Certified bond orders and spin correlations of 2-phenylbutadiene in the Hubbard model

The molecule is C₁₀H₁₀, with the SMILES C=CC(=C)c1ccccc1. Its 10 carbons, numbered in that order, have one π orbital each, and the 10 bonds are 1–2–3–4, 5–6–7–8–9–10, 3–5 and 5–10. The Hamiltonian is H = −t Σ hᵢⱼ + U Σ nᵢ↑nᵢ↓, where hᵢⱼ = Σσ (c†ᵢσ cⱼσ + h.c.) hops along a bond. Here t = 1 and U = 4, so energies are in units of t.

Consider the lowest state of this finite lattice model with 10 π electrons and total spin S = Sᶻ = 0, or the equal mixture if there are several. We bound its expectation values of 11 local operators X, such as h₁₂, n₄↑n₄↓ and S₁·S₂. A bond's order is ⟨hᵢⱼ⟩/2.

Bounds are rounded outwards (lower ones down, upper ones up, after a tiny safety margin that can shift even round values). Ratios and percentages come from the printed numbers.

The Hückel levels are ±2.214, ±1.675, ±1 (twice) and ±0.539, so 10 free electrons close a shell below a gap of 1.078. Atom by atom, the frontier orbitals are (0.47, 0.26, −0.34, −0.62, 0.19, 0.22, −0.07, −0.26, −0.07, 0.22) at −0.539 and (0.47, −0.26, −0.34, 0.62, −0.19, 0.22, 0.07, −0.26, 0.07, 0.22) at 0.539. A Lanczos vector of spin 0 over 63,504 determinants shows that the lowest singlet has ⟨H⟩ ≤ −5.9021, against −4.6580 for the best determinant found, a correlation energy of 1.2441. So that singlet's ⟨X⟩ lies between the least and greatest values over all moments that obey its ceiling on ⟨H⟩, make ⟨A†B⟩ a positive semidefinite matrix, and have ⟨A†Z⟩ = 0 for Z = Σnᵢ − 10 and the total Sᶻ and S⁺. They are also invariant under spin rotations, particle–hole conjugation and the symmetry (6↔10, 7↔9). A and B run over 1, cᵢσ, nᵢ, nᵢ↑nᵢ↓, cᵢ↑cᵢ↓ and the spins Sᵢ and the families below, together with adjoints, spin-rotated images and i ↔ j.

level | added | moments | ⟨H⟩ ≥ | room under the ceiling | room/correlation energy | seconds for all X
1 | nᵢ↓cᵢ↑ on the 10 atoms | 192 | −6.6902 | 0.7881 | 63% | 2.6
2 | Sᶻᵢcⱼ↑ + S⁻ᵢcⱼ↓ on the 10 bonds; Sᶻᵢcₖ↑ + S⁻ᵢcₖ↓ on the 12 pairs i, k two bonds apart | 616 | −6.0890 | 0.1869 | 15% | 13
3 | c†ⱼ↓cᵢ↑cᵢ↓ on the 10 bonds; c†c and cc on all 45 pairs (the D, Q and G conditions); nᵢcⱼ↑ on the 10 bonds | 1837 | −6.0202 | 0.1181 | 9.5% | 170
4 | stationarity conditions, ⟨[H, A†B]⟩ = 0, true of any eigenstate, for A and B of the form cᵢ↑ or nᵢ↓cᵢ↑ | 1837 | −6.0107 | 0.1086 | 8.7% | 170

Each end of each interval on ⟨X⟩ has its own verified certificate.

X | free electrons | level 1 | level 2 | level 3 | level 4 | symmetry-averaged trial state
h₁₂ | 1.812 | [−0.08, 1.97] | [0.69, 1.76] | [0.828, 1.683] | [1.049, 1.406] | 1.322
h₂₃ | 0.827 | [−0.29, 1.73] | [0.14, 1.28] | [0.244, 1.148] | [0.398, 0.952] | 0.660
h₃₄ | 1.658 | [−0.17, 1.90] | [0.57, 1.68] | [0.722, 1.599] | [0.916, 1.371] | 1.247
h₃₅ | 0.743 | [−0.33, 1.65] | [0.16, 1.22] | [0.258, 1.090] | [0.377, 0.919] | 0.611
h₅₆ | 1.235 | [0.18, 1.39] | [0.66, 1.24] | [0.735, 1.196] | [0.844, 1.100] | 1.006
h₁₂ − h₃₅ | 1.069 | [−1.11, 1.87] | [−0.17, 1.34] | [0.016, 1.213] | [0.317, 0.959] | 0.711
n₄↑n₄↓ | 0.250 | [−0.01, 0.29] | [0.016, 0.155] | [0.024, 0.137] | [0.051, 0.097] | 0.074
n₅↑n₅↓ | 0.250 | [0.01, 0.34] | [0.061, 0.203] | [0.072, 0.187] | [0.106, 0.161] | 0.128
S₁·S₂ | −0.308 | [−0.75, 0.75] | [−0.69, −0.26] | [−0.663, −0.352] | [−0.605, −0.393] | −0.556
S₃·S₅ | −0.052 | [−0.71, 0.71] | [−0.39, 0.10] | [−0.332, 0.057] | [−0.301, 0.046] | −0.107
S₆·S₈ | 0.000 | [−0.71, 0.71] | [−0.11, 0.17] | [−0.031, 0.158] | [−0.019, 0.150] | 0.105

Level 2 proves that the interaction lowers ⟨n₄↑n₄↓⟩ and that the interaction lowers ⟨n₅↑n₅↓⟩. Level 3 proves that bond 1–2 has a higher order than 3–5 and that the interaction lowers ⟨S₁·S₂⟩. No level proves that the spins on atoms 6 and 8 are ferromagnetically correlated, as in the trial state. Subtracting level 4's intervals of h₁₂ and h₃₅ would give [0.130, 1.029], 1.40 times as wide as bounding the difference itself. Stationarity narrows the intervals by 11% for S₆·S₈ up to 59% for n₄↑n₄↓.

A worse trial state raises the ceiling. At level 3 the interval for h₃₅ then grows like this:

ceiling raised by | room | interval | width/√room
0 | 0.1181 | [0.258, 1.090] | 2.4
0.1 | 0.2181 | [0.116, 1.235] | 2.4
0.4 | 0.5181 | [−0.172, 1.507] | 2.3
2 | 2.1181 | [−1.019, 1.978] | 2.1

From the first row to the third, the width goes as the room to the power 0.47, near the ½ expected if the least energy at fixed ⟨X⟩ is quadratic in ⟨X⟩.